Quantum bond vibrations in a C₂₂H₁₆⁺ skeleton with one six-membered ring, two seven-membered rings and one eight-membered ring

In a Su–Schrieffer–Heeger model without Coulomb terms, 21 π electrons in all, each of spin ½, move on 22 carbon atoms, bonded along 1–2–3–4–5–6–1, 4–11–10–9–8–7–5, 9–17–16–15–14–13–12–10, 12–22–21–20–19–18–13. The one-electron matrix h has −t on each of the 25 bonds, and each t is the coordinate of its own untruncated oscillator, with the potential (t − 1)²/κ and the quantum ω. In units of an unstrained bond's hopping, κ = 0.6 and ω = 0.1. Enclose the ground energy E, counted from the free oscillators' zero-point energy.

Bounds are rounded outwards (lower ones down, upper ones up), and both terms of a bond's energy are rounded so as to lower it. The tables' gaps come from the printed numbers.

At t = 1, det(x + h) = (x³ + x² − 2x − 1)(x¹⁹ − x¹⁸ − 22x¹⁷ + 21x¹⁶ + 200x¹⁵ − 180x¹⁴ − 978x¹³ + 814x¹² + 2809x¹¹ − 2099x¹⁰ − 4859x⁹ + 3114x⁸ + 4982x⁷ − 2545x⁶ − 2844x⁵ + 1022x⁴ + 777x³ − 153x² − 66x + 1). The occupied Hückel levels are −2.436, −2.194, −1.897, −1.675, −1.531, −1.364, −1.247, −1.161, −0.800, −0.458, −0.015, the last singly, which before rounding give −29.539. A Lewis structure that doubles 1–6, 2–3, 4–5, 7–8, 9–17, 10–11, 12–22, 13–14, 15–16, 18–19, at t = 1.6, gives E ≤ −10·2.6 = −26.

At any geometry the electrons' energy is at least −tr|X| − μ, with X = h − μ, and tr|X| ≤ tr(A + XA⁻¹X)/2 for every matrix A > 0. That is quadratic in the t's, so H lies above a set of softened harmonic oscillators. For μ = 0 and a diagonal A, each atom adds −A/2. A bond gains −ct², with c the mean of 1/A on its two atoms, and its ground energy is −c/(1 − κc) + (ω/2)(√(1 − κc) − 1).
A = 2.1, as in McClelland's bound, gives E ≥ −22·1.05 − 25(0.6667 + 0.0078) = −39.9625. Better, take A = 2 on the 16 atoms with two bonds and 2.4 on the six atoms with three bonds:
eleven bonds of type 2–2: c = 1/2, 1 − κc = 7/10, energy −0.7143 − 0.0082
ten bonds of type 2–3: c = 11/24, 1 − κc = 29/40, energy −0.6322 − 0.0075
four bonds of type 3–3: c = 5/12, 1 − κc = 3/4, energy −0.5556 − 0.0067
So E ≥ −(16·2 + 6·2.4)/2 − 11·0.7225 − 10·0.6397 − 4·0.5623 = −39.7937.

From above, relaxing the bonds to t = 1 + κp, with p the bond order, moves the levels to −3.24, −2.95, −2.58, −2.30, −2.09, −1.86, −1.70, −1.57, −1.15, −0.69, −0.02, at an elastic cost of 5.379. From the unrounded levels, that determinant gives E ≤ −34.898, and mixing in states with one phonon and one electron–hole pair gives E ≤ −34.978 (50 ms). The tables give upper minus lower bound relative to the upper bound's gain over Hückel, here 5.439. The choice A = |X|, with μ at the Fermi level, makes the inequality exact at one geometry, but here μ lies on the half-filled level, so |X| is singular. The first two rows are worked above, and the last bound is a separate certificate with a full matrix A.
A | E ≥ | gap
a number | −39.9625 | 92%
by number of bonds | −39.7937 | 89%
optimized (40 ms) | −35.407 | 7.9%

The optimized A leaves frequencies of 0.41 to 0.86 times ω. Against the determinant it loses 0.509, 26% of that in the potential's minimum and 74% in zero-point energy, while the phonon admixture gains 0.080. Uncertified:
bonds | relaxed t | mean t in the lower bound
1–2 | 1.37 | 1.36
1–6, 2–3 | 1.42 | 1.42
3–4, 5–6 | 1.35 | 1.35
4–5 | 1.32 | 1.31
4–11, 5–7 | 1.28 | 1.29
7–8 | 1.45 | 1.44
8–9 | 1.32 | 1.32
9–10 | 1.25 | 1.26
9–17, 15–16 | 1.34 | 1.32
10–11 | 1.44 | 1.42
10–12 | 1.23 | 1.23
12–13 | 1.28 | 1.28
12–22 | 1.40 | 1.39
13–14 | 1.31 | 1.30
13–18 | 1.34 | 1.34
14–15 | 1.43 | 1.43
16–17 | 1.41 | 1.42
18–19, 20–21 | 1.41 | 1.40
19–20 | 1.35 | 1.36
21–22 | 1.36 | 1.36

one change | range of relaxed t | E ≥, optimized A | E ≤ | gap
ω = 0.03 | as above | −35.124 | −34.924 | 3.7%
ω = 0.3 | as above | −36.085 | −35.109 | 18%
ω = 0.5 | as above | −36.690 | −35.216 | 26%
ω = 1 | as above | −38.060 | −35.424 | 45%
κ = 0.1 | 1.04 to 1.07 | −30.565 | −30.447 | 13%
κ = 0.2 | 1.08 to 1.15 | −31.545 | −31.354 | 11%
κ = 0.3 | 1.12 to 1.22 | −32.516 | −32.260 | 9.4%
κ = 1.2 | 1.39 to 1.94 | −41.182 | −40.422 | 7.0%
κ = 1.5 | 1.45 to 2.20 | −44.100 | −43.154 | 6.9%